Free energy of a three-state model with exclusions on the square lattice

Each site of the infinite square lattice is in one of the states a, b, c. Nearest neighbours may not form the pairs aa, bb or cc, in either order. The states have activities (1, 3, 3). Bound κ = lim Z^(1/N), where Z sums these weights on a rectangle of N sites with free boundaries. The free energy per site is −kT ln κ.

Bounds are rounded outwards (lower ones down, upper ones up), and the gaps between them come from the printed numbers.

Let λₙ and μₙ be the growth factors of Z per row on an open strip and on a cylinder, with rows of n sites. Building Z column by column instead uses a matrix S that is symmetric, because the weights are mirror symmetric. Rayleigh's principle for S, with half of a strip as trial vector, gives κ^(n−m) ≥ λₙ/λₘ for odd m < n, and tr Sⁿ gives κⁿ ≤ μₙ for even n (Calkin–Wilf).

Each growth factor is the top eigenvalue of a transfer matrix T. Rows equivalent under spatial symmetry or exchanging b with c form one class. Entry (i, j) sums the weights of all rows of class j that can follow one of class i. Rows that are forbidden, or that nothing can follow, are left out.

Strip of 1, on a, b: T = [0 6; 1 3], so λ₁ = (3 + √33)/2 ≈ 4.3723.
Strip of 2, on ab, bc: T = [6 9; 6 9], so λ₂ = 15. Closing it changes nothing, so μ₂ = λ₂.
Strip of 3, on aba, abc, bab, bac, bcb: T = [0 0 18 18 27; 0 9 9 9 27; 6 18 0 0 27; 6 18 0 0 0; 3 18 9 0 27] maps (50, 46, 48, 21, 53) to (2673, 2466, 2559, 1128, 2841), so 2559/48 ≤ λ₃ ≤ 1128/21. Numerically, λ₃ ≈ 53.560.
Cylinder of 3, on abc alone: μ₃ = 18.
Strip of 4, on abab, abac, abca, abcb, babc, bacb, bcbc: T = [18 18 0 27 27 27 81; 18 18 0 27 27 27 0; 0 0 0 0 54 54 81; 9 9 0 27 54 27 81; 9 9 9 54 27 0 81; 9 9 9 27 0 27 0; 18 0 9 54 54 0 81] maps (23, 11, 21, 25, 25, 7, 29) to (4500, 2151, 4077, 4869, 4869, 1359, 5652), so 4077/21 ≤ λ₄ ≤ 4500/23. Numerically, λ₄ ≈ 194.86.
Cylinder of 4, on abab, abac, abcb, bcbc: T = [18 18 54 81; 18 18 54 0; 9 9 81 81; 18 0 108 81] has the characteristic factor x² − 198x + 1944, so μ₄ = 99 + 9√97 ≈ 187.64.
Cylinder of 6, on ababab, ababac, ababcb, abacbc, abcabc, abcacb, abcbcb, bcbcbc: T = [54 162 243 243 0 0 729 729; 54 162 243 243 0 0 243 0; 27 81 243 162 0 81 972 729; 27 81 162 243 0 81 243 0; 0 0 0 0 162 0 0 0; 0 0 162 162 0 162 972 729; 27 27 324 81 0 162 1215 729; 54 0 486 0 0 243 1458 729] has the characteristic factor x⁴ − 3132x³ + 1600884x² − 214170723x + 6141332196, so μ₆ ≈ 2533.0.

Each eigenvalue lies between a Rayleigh quotient and the largest ratio (Tv)ᵢ/vᵢ of a positive vector (Collatz–Wielandt), and what follows uses those enclosures unrounded, or the exact values. The table takes the best m, and gives the least gap so far in ln κ over the estimated entropy, Δ ≈ 0.37 per site.
n | m | κ ≥ | κ ≤ | gap/Δ | time
2 | 1 | 3.4307 | 3.8730 | 33% | <0.01 s
3 | 1 | 3.4999 | – | 27% | <0.01 s
4 | 3 | 3.6382 | 3.7012 | 4.6% | <0.01 s
5 | 3 | 3.6535 | – | 3.5% | <0.01 s
6 | 5 | 3.6821 | 3.6921 | 0.73% | <0.01 s
7 | 5 | 3.6848 | – | 0.53% | <0.01 s
8 | 7 | 3.6897 | 3.6914 | 0.12% | 0.07 s
9 | 7 | 3.6902 | – | 0.088% | 0.05 s
10 | 9 | 3.69105 | 3.69131 | 0.019% | 0.9 s
11 | 9 | 3.69112 | – | 0.014% | 0.7 s
12 | 11 | 3.691256 | 3.691298 | 0.0031% | 10 s

Parity matters here: μ₃^(1/3) = 2.621 is below κ. The trial vector may also weight the states a, b, c along each side of the strip: (1, 50, 1) lifts √(λ₃/λ₁) from 3.4999 to 3.5575, and (1, 30, 2) lifts √(λ₅/λ₃) from 3.6535 to 3.6859.

Altogether 1.305966 ≤ ln κ ≤ 1.305979. With all weights raised to the powers 1 ∓ 0.01, μ₁₂ gives κ ≤ 3.656822 and κ ≤ 3.726134. As ln κ is convex in that power, chords to κ ≥ 3.691256 bound its slope, the mean log weight per site: 0.9372 ≤ ⟨ln w⟩ ≤ 0.9405. So the entropy has 0.3654 ≤ ln κ − ⟨ln w⟩ ≤ 0.3688.